The Si–Cl spin correlation in SiCl⁺ from energy bounds alone

SiCl⁺ has a bond of 1.97 Å, with z pointing from Si to Cl. Ĥ is the Coulomb Hamiltonian of 10 electrons (20 more are frozen) in 8 orbitals: 7σ² 8σ² 3π⁴ 9σ² of Hartree–Fock (RHF) in cc-pVTZ, and the 3 virtual combinations closest to the STO-3G space. Its rounded integrals define a finite-basis problem, not the continuum one. Energies are in mEh, with totals counted from E(RHF) = −748.195 Eh. The Fock levels are 7σ −1374 (88% on Cl), 8σ −904 (54% on Cl), 3π −739 (92% on Cl), 9σ −691 (71% on Si), 4π −153 (92% on Si) and 10σ 86 (71% on Si). Percentages are uncertified weights of orbitals on atoms and, below, of vectors in excitations i → a of the RHF determinant (only the largest are listed).

ψ is the lowest of 328 ¹A₁ states (in C₂v), and A is the Si–Cl spin correlation, the scalar product of the valence spins on the two atoms. Operators are projected on these states. Atomic orbitals are the valence STO-3G functions, projected on the active orbitals and Löwdin-orthogonalized. Enclose ⟨A⟩ in ψ from the concavity of the lowest energy of Ĥ + λA, using a sharp floor under the second level and these trial states, found anew at each λ in fixed orbitals: configuration interaction truncated by excitation rank. Bounds are rounded outwards. Widths are taken from the printed bounds; other table entries, intermediate steps and diagnostics use unrounded values.

As exceptions, the worked example's bounds on ⟨A⟩, its δ, each λ* and ratios quoted in the text come from the printed numbers. The Ritz bound U is rounded up, and Temple's L down.

The RHF value is −0.529. A's spectrum lies between A₋ = −3.75 and A₊ = 0. With ψ as a trial state, the lowest ¹A₁ level of Ĥ + λ(A + 0.53) obeys E₀(λ) ≤ E₀(0) + λ(⟨A⟩ + 0.53). So ⟨A⟩ is enclosed by a Ritz bound U ≥ E₀(0) and Temple's L = E − σ²/(β − E) ≤ E₀(±λ), where E and σ are a trial state's mean energy and spread. β is the second level (at λ = 0, 89% 3π → 4π) rounded down, and is proved by an untimed Cholesky factorization after lifting the lowest state. λ is in mEh.

CISDT (127 functions) has U = −45.72. At λ = 100, L = −61.624 − 54.069²/(184 + 61.624) ≈ −73.53, so ⟨A⟩ ≥ −0.53 + (−73.53 + 45.72)/100 ≈ −0.81. At λ = −100, L = −41.565 − 31.715²/(273 + 41.565) ≈ −44.77, so ⟨A⟩ ≤ −0.53 + (−45.72 + 44.77)/100 ≈ −0.53.
λ | E | σ | β | L | ⟨A⟩
−500 | −91.22 | 33.1 | 345 | −93.73 | ≤ −0.43
−200 | −45.76 | 26.7 | 304 | −47.81 | ≤ −0.51
−100 | −41.56 | 31.7 | 273 | −44.77 | ≤ −0.53
−50 | −42.43 | 35.4 | 255 | −46.64 | ≤ −0.51
−20 | −44.09 | 38.0 | 243 | −49.14 | ≤ −0.35
0 | −45.73 | 40.1 | 234 | −51.47 | –
20 | −47.83 | 42.3 | 225 | −54.39 | ≥ −0.97
50 | −51.93 | 46.1 | 210 | −60.04 | ≥ −0.82
100 | −61.62 | 54.1 | 184 | −73.53 | ≥ −0.81
200 | −94.79 | 79.6 | 123 | −123.87 | ≥ −0.93
500 | −391.24 | 333 | −138 | −827.89 | ≥ −2.10

Summed over excited states, the uncertified curvature −E₀″(0) is χ = 2×0.292²/327 (78% 3π → 4π) + 2×0.164²/541 (48% 9σ → 10σ) + 2×0.224²/679 (66% 8σ → 10σ) + 2×0.232²/844 (48% 3π 9σ → 4π 10σ) + … ≈ 0.00119. If the uncertainty δ = U − L(0) = 5.75 and χ stayed constant, ±λ would give a width of 2δ/λ + χλ, which is least, 0.23, at λ* = √(11.50/0.00119) ≈ 98. Of the actual 0.28, rounding aside, about 49% comes from the errors of L, 45% from curvature and the rest from the error of U. Upper bounds E cannot replace L: doing so at λ = ±5 would claim [−0.6261, −0.6203], and miss the true −0.6273.

For each trial space, trying round λ in a range set by λ*, the excitation gap and A's spread, and with the width in units of 0.0983, the distance from RHF's −0.5290 to the uncertified true −0.6273:
trial | dimension | ms each | δ | λ* | best λ tried | lower | upper | width
RHF | 1 | <0.1 | 200 | 580 | 200, −500 | −3.8 | A₊ | 39
CISD | 44 | 0.3 | 19 | 180 | 100, −200 | −0.96 | −0.47 | 5.0
CISDT | 127 | 0.7 | 5.8 | 98 | ±100 | −0.81 | −0.53 | 2.8
CISDTQ | 251 | 3 | 0.35 | 24 | ±20 | −0.660 | −0.599 | 0.62
CISDTQ5 | 309 | 4 | 0.015 | 5.0 | ±5 | −0.634 | −0.621 | 0.13

From CISDT to CISDTQ5, δ shrinks 390-fold and the width 22-fold. The RHF value, −0.52904, is first excluded by CISDT, and CISDTQ5 proves that correlation in this space lowers ⟨A⟩ by 0.091 to 0.105. ⟨A⟩ is negative, as CISD is the first to prove.

Varying Si–Cl, with new orbitals, CISDTQ5 gives:
Si–Cl | RHF value | β − U | δ | λ | lower | upper
1.70 Å | −0.613 | 368 | 0.012 | ±5 | −0.703 | −0.691
1.97 Å | −0.529 | 281 | 0.015 | ±5 | −0.634 | −0.621
2.30 Å | −0.446 | 195 | 0.0093 | ±5 | −0.5755 | −0.5657
2.70 Å | −0.381 | 120 | 0.0074 | ±5 | −0.5600 | −0.5511
3.20 Å | −0.354 | 66 | 0.0055 | ±5 | −0.6149 | −0.6085

So ⟨A⟩ is higher at 2.70 Å than at any other value shown.